The equation of state of the pair-hopping model on a chain with triangles, four-rings, pentagons and four sites per cell

Spin-½ electrons move on an infinite one-dimensional lattice with sites A, B, C and D in each cell. Each cell's bonds, with the far end's cell offset in brackets, are of five types:
  α: A–D, B–A(1)
  β: B–C, C–D
  γ: B–D
  δ: C–C(1)
  ζ: D–B(1)
Coordination numbers are 2 for A, and 4 for B, C and D.

  H = Σ_bonds [−t T_ij − W P_ij] + Σ_sites U d_i,

with T_ij = Σ_σ (c†_iσ c_jσ + h.c.), n_i = n_i↑ + n_i↓, d_i = n_i↑ n_i↓ and P_ij = c†_i↑ c†_i↓ c_j↓ c_j↑ + h.c. Here t = 1, W = −2 and U = 2. Let e(n) be the ground-state energy per site at n electrons per site. What do bounds on it prove about the chemical potential, the charge gap at n = 1/2 and phase separation?

Bounds are rounded outwards (lower ones down, upper ones up), and the lines' intercepts down. Percentages come from the printed numbers.

Lower bounds come from Anderson's argument. In a symmetry-averaged state equivalent terms have equal means, so one cell of H − μ Σ n_i has the same mean as any cluster operator h with the same total coefficient for each type of term. That mean is at least the lowest level of h over all particle numbers, or the sum of these if several clusters share h. The equivalent sites are B ~ D. The coefficients are optimized on the sites A0 B0 C0 D0 (I) and C0 D0 B1 C1 (II), and then on B0 C0 D0 A1 B1 C1 D1, there with T_ij and S_i·S_j allowed on further pairs (S_i the spin at i), in 0.8 s a point. Sites are named by position, so B1 is site B of cell 1. Upper bounds are from matrix-product states of bond dimension up to 56. The gap between the two is given relative to the energy that the upper bound gains over uncorrelated sites, filled at random so as to minimize just the on-site terms.

At n = 1/2, with sites numbered from 1 as listed, the coefficients on four sites, at μ = −1.37, round to
  h on I = −2 T_14 + 0.08 T_23 − 0.75 T_34 − T_24 + 4 P_14 + 0.17 P_23 + 1.47 P_34 + 2 P_24 + 2 d_1 − 0.84 d_2 + 3.46 d_4 − 0.44 d_3 + 1.37 n_1 + 0.65 n_2 + 1.7 n_4 + 0.5 n_3.
  h on II = −1.33(T_12 + T_34)/2 − T_14 − T_23 + 2.36(P_12 + P_34)/2 + 2 P_14 + 2 P_23 + 1.38(d_2 + d_3)/2 + 2.44(d_1 + d_4)/2 + 0.39(n_2 + n_3)/2 + 0.87(n_1 + n_4)/2.
With 0, 1, 2, … electrons the lowest levels are about 0.00, −0.966, −0.965, −0.964, −0.964, −0.37, 1.31, 6.00, 12.62 on I; 0.00, −1.36, −2.188, −2.185, −1.94, −0.52, 0.90, 3.30, 6.34 on II. The proved minima give e ≥ [−0.9664 − 2.1885 − 1.37 × 2]/4 ≥ −1.474.

The table's other lower bounds, including all those on 7 sites, come from separate certificates that are not shown. Unless stated otherwise, what follows uses the better lower bound in each row. Each certificate holds at every density, as a line of slope μ below e(n).
n | lower bound, 4 sites | lower bound, 7 sites | upper bound | uncorrelated sites | gap | the better bound's line
1/8 | −0.464 | −0.464 | −0.430 | 0 | 7.9% | −0.001 − 3.709n
1/4 | −0.894 | −0.852 | −0.740 | 0 | 15% | −0.085 − 3.069n
1/2 | −1.474 | −1.189 | −1.015 | 0 | 17% | −0.586 − 1.206n
3/4 | −1.579 | −1.345 | −1.087 | 0 | 24% | −1.21 − 0.181n
1 | −1.522 | −1.232 | −0.989 | 0 | 25% | −2.361 + 1.129n
5/4 | −1.077 | −0.820 | −0.620 | 0.500 | 18% | −3.625 + 2.244n
3/2 | −0.354 | −0.124 | −0.001 | 1.000 | 12% | −5.226 + 3.401n
13/8 | 0.202 | 0.325 | 0.423 | 1.250 | 12% | −6.094 + 3.95n
7/4 | 0.790 | 0.852 | 0.899 | 1.500 | 7.8% | −6.882 + 4.419n
Exactly, e(0) = 0 and e(2) = 2.

Since e is convex, its slopes on either side of n lie between those of any chords to a lower and a higher density. The best chords give:
  n = 1/8: μ ≥ (−0.464 − 0)/0.125 ≥ −3.72 and μ ≤ (−0.740 + 0.464)/0.125 ≤ −2.20
  n = 1/4: μ ≥ (−0.852 + 0.430)/0.125 ≥ −3.38 and μ ≤ (−1.015 + 0.852)/0.25 ≤ −0.65
  n = 1/2: μ ≥ (−1.189 + 0.740)/0.25 ≥ −1.80 and μ ≤ (−0.989 + 1.189)/0.5 ≤ 0.40
  n = 3/4: μ ≥ (−1.345 + 0.740)/0.5 ≥ −1.21 and μ ≤ (−0.989 + 1.345)/0.25 ≤ 1.43
  n = 1: μ ≥ (−1.232 + 1.015)/0.5 ≥ −0.44 and μ ≤ (−0.620 + 1.232)/0.25 ≤ 2.45
  n = 5/4: μ ≥ (−0.820 + 0.989)/0.25 ≥ 0.67 and μ ≤ (−0.001 + 0.820)/0.25 ≤ 3.28
  n = 3/2: μ ≥ (−0.124 + 0.620)/0.25 ≥ 1.98 and μ ≤ (0.899 + 0.124)/0.25 ≤ 4.10
  n = 13/8: μ ≥ (0.325 + 0.001)/0.125 ≥ 2.60 and μ ≤ (2 − 0.325)/0.375 ≤ 4.47
  n = 7/4: μ ≥ (0.852 − 0.423)/0.125 ≥ 3.43 and μ ≤ (2 − 0.852)/0.25 ≤ 4.60
The charge gap at n = 1/2, the jump of the slope, is at most 0.40 + 1.80 = 2.2. Chords cannot show that it is positive.

If two densities coexist, e is linear between them. That rules out these pairs, and any that enclose them:
  0 and 1/4: mixed with weights 1/2 and 1/2, they have energy at least −0.426, but e(1/8) ≤ −0.430;
  1/8 and 1/2: mixed with weights 2/3 and 1/3, they have energy at least −0.706, but e(1/4) ≤ −0.740;
  1/4 and 1: mixed with weights 2/3 and 1/3, they have energy at least −0.979, but e(1/2) ≤ −1.015;
  1/2 and 5/4: mixed with weights 1/3 and 2/3, they have energy at least −0.943, but e(1) ≤ −0.989;
  3/4 and 3/2: mixed with weights 1/3 and 2/3, they have energy at least −0.531, but e(5/4) ≤ −0.620;
  1 and 13/8: mixed with weights 1/5 and 4/5, they have energy at least 0.013, but e(3/2) ≤ −0.001;
  5/4 and 7/4: mixed with weights 1/2 and 1/2, they have energy at least 0.016, but e(3/2) ≤ −0.001;
  3/2 and 2: mixed with weights 1/2 and 1/2, they have energy at least 0.938, but e(7/4) ≤ 0.899.

At a given μ the density minimizes e − μn. A line a + sn and a trial value Φ of e − μn then require a + (s − μ)n ≤ Φ.
  At μ = −2 the state with n = 1/4 reaches −0.240, so n ≥ (−0.240 + 0.085)/(−3.069 + 2) ≥ 0.14 and n ≤ (−0.240 + 0.586)/(−1.206 + 2) ≤ 0.44.
  At μ = −0.5 the state with n = 1/2 reaches −0.765, so n ≥ (−0.765 + 0.085)/(−3.069 + 0.5) ≥ 0.26 and n ≤ (−0.765 + 2.361)/(1.129 + 0.5) ≤ 0.98.
  At μ = 1 the state with n = 1 reaches −1.989, so n ≥ (−1.989 + 1.210)/(−0.181 − 1) ≥ 0.65 and n ≤ (−1.989 + 3.625)/(2.244 − 1) ≤ 1.32.
  At μ = 3 the state with n = 3/2 reaches −4.501, so n ≥ (−4.501 + 3.625)/(2.244 − 3) ≥ 1.15 and n ≤ (−4.501 + 6.094)/(3.95 − 3) ≤ 1.68.